Casimir bounds for spins 1 on a polyhedron of 10 triangles and 1 quadrilateral

All 8 sites have spin s = 1. H = Σ J Sᵢ·Sⱼ over 17 bonds:
J = 1 on the path 1–2–…–8, 1–3, 1–4, 2–7, 2–8, 3–5, 3–7, 4–8, 5–7, 5–8, 6–8
Bound E₀, the lowest of its 6561 energies, by splitting H into solvable pieces.

Bounds are rounded outwards (lower ones down, upper ones up). Gaps, the slack and its shares come from the printed numbers.

If H is a sum of pieces, E₀ is at least the sum of their lowest eigenvalues. S(A) sums the spins on the sites A, so S(A)² = Σ s(s+1) + 2Σ Sᵢ·Sⱼ. Two such spins of sizes a and b, coupled to c (written a ⊗ b → c), have S(A)·S(B) = [c(c+1) − a(a+1) − b(b+1)]/2. Images are under (2 4)(5 7).

Minimizing each bond, E₀ ≥ −17×1×(1 + 1) = −34. That would need S₃·S(1,2,4,5,7) = −5×2 = −10, below its minimum −6.

A star is a site with some of its neighbours. A linear program shares the couplings among stars:
  0.5 S₃·S(1,2,4,5,7) ≥ −0.5×1×(5 + 1) = −3
  0.5 S₅·S(3,4,6,7,8) ≥ −0.5×1×(5 + 1) = −3; likewise S₇·S(2,3,5,6,8)
  0.5 S₈·S(2,4,5,6,7) ≥ −0.5×1×(5 + 1) = −3
  0.5 S₂·S(1,3,7,8) ≥ −0.5×1×(4 + 1) = −2.5; likewise S₄·S(1,3,5,8)
  0.5 S₁·S(2,3,4) ≥ −0.5×1×(3 + 1) = −2
  0.5 S₆·S(5,7,8) ≥ −0.5×1×(3 + 1) = −2
Pairs in several pieces get their full J: 2×0.5 = 1 on 1–2, 1–3, 2–3, 2–7, 2–8, 3–5, 5–6, 5–7, 5–8, 6–8 (and pairs equivalent by symmetry). So E₀ ≥ −3 − 2×3 − 3 − 2×2.5 − 2 − 2 = −21. No weights do better: ⟨Sᵢ·Sⱼ⟩ = −1 on 1–2, 1–4, 2–3, 2–8, 3–4, 3–5, 3–7, 4–8, 5–6, 5–7, 5–8, 6–7, 7–8; −2 on 1–3, 2–7, 4–5, 6–8 obeys all such inequalities at this energy. But it makes S(5,6,7,8)² = 8 + 2×(−5×1 − 2) = −6, below its minimum 0.

Adding triangles and tetrahedra:
  S₁·S(2,3,4) ≥ −1×(3 + 1) = −4
  0.5 S(5,6,7,8)² ≥ 0
  0.5 S(2,3,7)² ≥ 0; likewise S(3,4,5)²
  S₈·S(2,4) ≥ −1×(2 + 1) = −3
Subtract the squares' s(s+1) terms, 5×2 = 10. So E₀ ≥ −4 − 3 − 10 = −17. Bicliques such as S(3,8)·S(2,4,5,7) gain nothing.

Any state's mean energy bounds E₀ from above. A collinear state with 2, 3, 4, 6 down frustrates 2–3, 3–4, 5–7, 5–8, 7–8 and gives −12×1 + 5×1 = −7. In a coupled state Sᵢ acts as gᵢS(A) (projection theorem), with g = 1 at first. Joining A to B adds the energy K times the product S(A)·S(B), where K = Σ J gᵢgⱼ over the bonds between them:
  Align S(2,4) to 2: g = 1/2.
  Align S(3,8) to 2: g = 1/2.
  Align S(5,7) to 2: g = 1/2, inner bonds 1×1 = 1.
  S(5,7) with S₆, 2 ⊗ 1 → 1: product (2 − 6 − 2)/2 = −3, K = 2×1×(1/2) = 1, energy −3; g scales by (6 − 3)/2 = 3/2 and −1/2.
  S(3,8) with S(5,6,7), 2 ⊗ 1 → 1: product (2 − 6 − 2)/2 = −3, K = 4×1×(1/2)×(3/4) + 1×(−1/2)×(1/2) = 1.25, energy −3.75; g scales by (6 − 3)/2 = 3/2 and −1/2.
  S₁ with S(2,4), 1 ⊗ 2 → 1: product (2 − 2 − 6)/2 = −3, K = 2×1×(1/2) = 1, energy −3; g scales by (2 − 3)/2 = −1/2 and 3/2.
  S(1,2,4) with S(3,5,6,7,8), 1 ⊗ 1 → 0: product (0 − 2 − 2)/2 = −2, K = 1×(−1/2)×(3/4) + 4×1×(3/4)×(3/4) + 2×1×(−3/8)×(3/4) = 1.3125, energy −2.625.
So E₀ ≤ 1 − 2×3 − 3.75 − 2.625 = −11.375, with S = 0.

method | certified E₀ | relative gap to −11.953
17 bonds | ≥ −34.000 | 184%
+ 134 stars | ≥ −21.000 | 76%
+ 12 triangles and tetrahedra | ≥ −17.000 | 42%
+ 31 bicliques | ≥ −17.000 | 42%
+ mixtures of S(A)², S(B)², S(A)·S(B) (<0.1 s) | ≥ −12.501 | 4.6%
SDP, ⟨O†O⟩ ≥ 0 for O linear in the spins (18 moments, <0.1 s) | ≥ −16.052 | 34%
SDP, O quadratic (244 moments, 0.1 s) | ≥ −12.288 | 2.8%
collinear | ≤ −7.000 | 41%
coupled | ≤ −11.375 | 4.8%
diagonalization (blocks ≤ 280, <0.1 s) | −11.954 to −11.953 | 0

Uncertified ⟨Sᵢ·Sⱼ⟩, averaged over images, in the ground state (coupled state in brackets): −1.354 (−1.500) on 1–2, −0.249 (0.750) on 1–3, −0.270 (−1.125) on 2–3, −0.420 (0.563) on 2–7, −1.256 (−1.125) on 2–8, −1.252 (−1.125) on 3–5, −1.348 (−1.500) on 5–6, 0.885 (1.000) on 5–7, −0.264 (−1.125) on 5–8, −0.261 (0.750) on 6–8. The last split's slack, −11.953 + 17 = 5.047, divides among its pieces by how far their means in that state (from unrounded correlations) exceed their minima:
piece | mean | minimum | share with images
0.5 S(2,3,7)² | 1.06 | 0 | 42%
0.5 S(5,6,7,8)² | 1.4 | 0 | 28%
S₁·S(2,3,4) | −2.96 | −4 | 21%
S₈·S(2,4) | −2.51 | −3 | 10%
Rounding makes the shares total 101%.

Diagonalization finds S = 0 for the ground state. It puts other total spins, led by 1, above −11.198, so at least 0.755 higher.